Building the Kantorovich potential of six electrons on 11 sites of a body-centred cubic lattice

A finite lattice model has six electrons, at most one per site. With coordinates in units of 1/√3, the sites are A (4,2,0), B (3,1,1), C (3,3,1), D (3,7,1), E (4,0,2), F (4,2,2), G (0,4,2), H (2,4,2), J (2,6,2), K (3,3,3), L (1,5,3). The screened pair energy 100 exp(−r/2)/r is rounded to w = 61, 49, 27, 20, 18, 14, 11, 11, 9, 7, 6, 5, 5, 4, 3 at squared distances r² = 1, 4/3, 8/3, 11/3, 4, 16/3, 19/3, 20/3, 8, 9, 32/3, 35/3, 12, 40/3, 17. The mean occupations are ρ = A 0.9, B 0.6, C 0.7, D 0.2, E 0.4, F 0.6, G 0.4, H 0.5, J 0.4, K 0.4, L 0.9. A plan is a mixture of configurations (lists of occupied sites) with these means, and V is the least mean repulsion of any plan. No quantum state with these occupations has less.

The pair energies are
   B  C  D  E  F  G  H  J  K  L
A 61 61  7 27 49  9 18  9 20  7
B    49  5 61 61 11 20  7 27  9
C       14 20 61 20 61 20 49 18
D           3  7 11 20 61 11 18
E             49  6 11  4 20  5
F                11 27 11 61 11
G                   49 27 20 61
H                      49 61 61
J                         20 61
K                            27

Given any potential u on the sites, call a configuration's repulsion minus its sum of u its net energy. If c is the lowest of the 462 net energies, averaging gives V ≥ c + Σ u_i ρ_i. Start from the potential of ρ less the one unit of charge nearest the site (its own first), rounded: u = A 145, B 163, C 196, D 52, E 90, F 177, G 102, H 184, J 108, K 150, L 121. The lowest is ABDFHL, with c = 381 − 145 − 163 − 52 − 177 − 184 − 121 = −461, so V ≥ −461 + 863 = 402.

If every lowest configuration has at most k electrons in a set S, but ρ(S) > k, raising u on S by δ gains δ(ρ(S) − k), until a fuller configuration ties. Each step scans many sets for an S with a large gain. It lists the configurations that are lowest, then one that ties with them soonest and its present net energy.
1. S = ABCEFGHKL has ρ = 5.4 but gets 5 from ABDFHL. ACEGKL has 6 there, at 370 − 145 − 196 − 90 − 102 − 150 − 121 = −434, so δ = 27. Now u = (172, 190, 223, 52, 117, 204, 129, 211, 108, 177, 148), c = −596, V ≥ 412.8.
2. S = JL has ρ = 1.3 but gets 1 from ABDFHL, ACEGKL. ACEJKL has 2 there, at 368 − 172 − 223 − 117 − 108 − 177 − 148 = −577, so δ = 19. Now u = (172, 190, 223, 52, 117, 204, 129, 211, 127, 177, 167), c = −615, V ≥ 418.5.
3. S = CF has ρ = 1.3 but gets 1 from ABDFHL, ACEGKL, ACEJKL. ACEFHL has 2 there, at 486 − 172 − 223 − 117 − 204 − 211 − 167 = −608, so δ = 7. Now u = (172, 190, 230, 52, 117, 211, 129, 211, 127, 177, 167), c = −622, V ≥ 420.6.
4. S = BC has ρ = 1.3 but gets 1 from ABDFHL, ACEFHL, ACEGKL, ACEJKL. BCDFHL has 2 there, at 442 − 190 − 230 − 52 − 211 − 211 − 167 = −619, so δ = 3. Now u = (172, 193, 233, 52, 117, 211, 129, 211, 127, 177, 167), c = −625, V ≥ 421.5.
5. S = ABCFGJL has ρ = 4.5 but gets 4 from ABDFHL, ACEFHL, ACEGKL, ACEJKL, BCDFHL. ABCJKL has 5 there, at 445 − 172 − 193 − 233 − 127 − 177 − 167 = −624, so δ = 1. Now u = (173, 194, 234, 52, 117, 212, 130, 211, 128, 177, 168), c = −629, V ≥ 422.
6. S = ABCFGL has ρ = 4.1 but gets at most 4 from ABCJKL, ABDFHL, ABFGHJ, ACEFHL, ACEGKL, ACEJKL, BCDFHL. BCFGJL has 5 there, at 438 − 194 − 234 − 212 − 130 − 128 − 168 = −628, so δ = 1. Now u = (174, 195, 235, 52, 117, 213, 131, 211, 128, 177, 169), c = −633, V ≥ 422.1.

The lowest configurations can now be mixed into ρ, and such a plan attains the bound:
probability | configuration | repulsion | sum of u
0.2 | ABCJKL | 445 | 1078
0.2 | ABDFHL | 381 | 1014
0.2 | ACEFHL | 486 | 1119
0.2 | ACEGKL | 370 | 1003
0.1 | ABFGHJ | 419 | 1052
0.1 | BCFGJL | 438 | 1071
Hence V = 0.2·445 + 0.2·381 + 0.2·486 + 0.2·370 + 0.1·419 + 0.1·438 = 422.1, which is 75.48 below the mean field, Σ_{i<j} w_ij ρ_i ρ_j = 497.58. Relative to that 75.48, the gap was 27% initially, 12% after step 1, 2.0% after step 3 and 0.13% after step 5.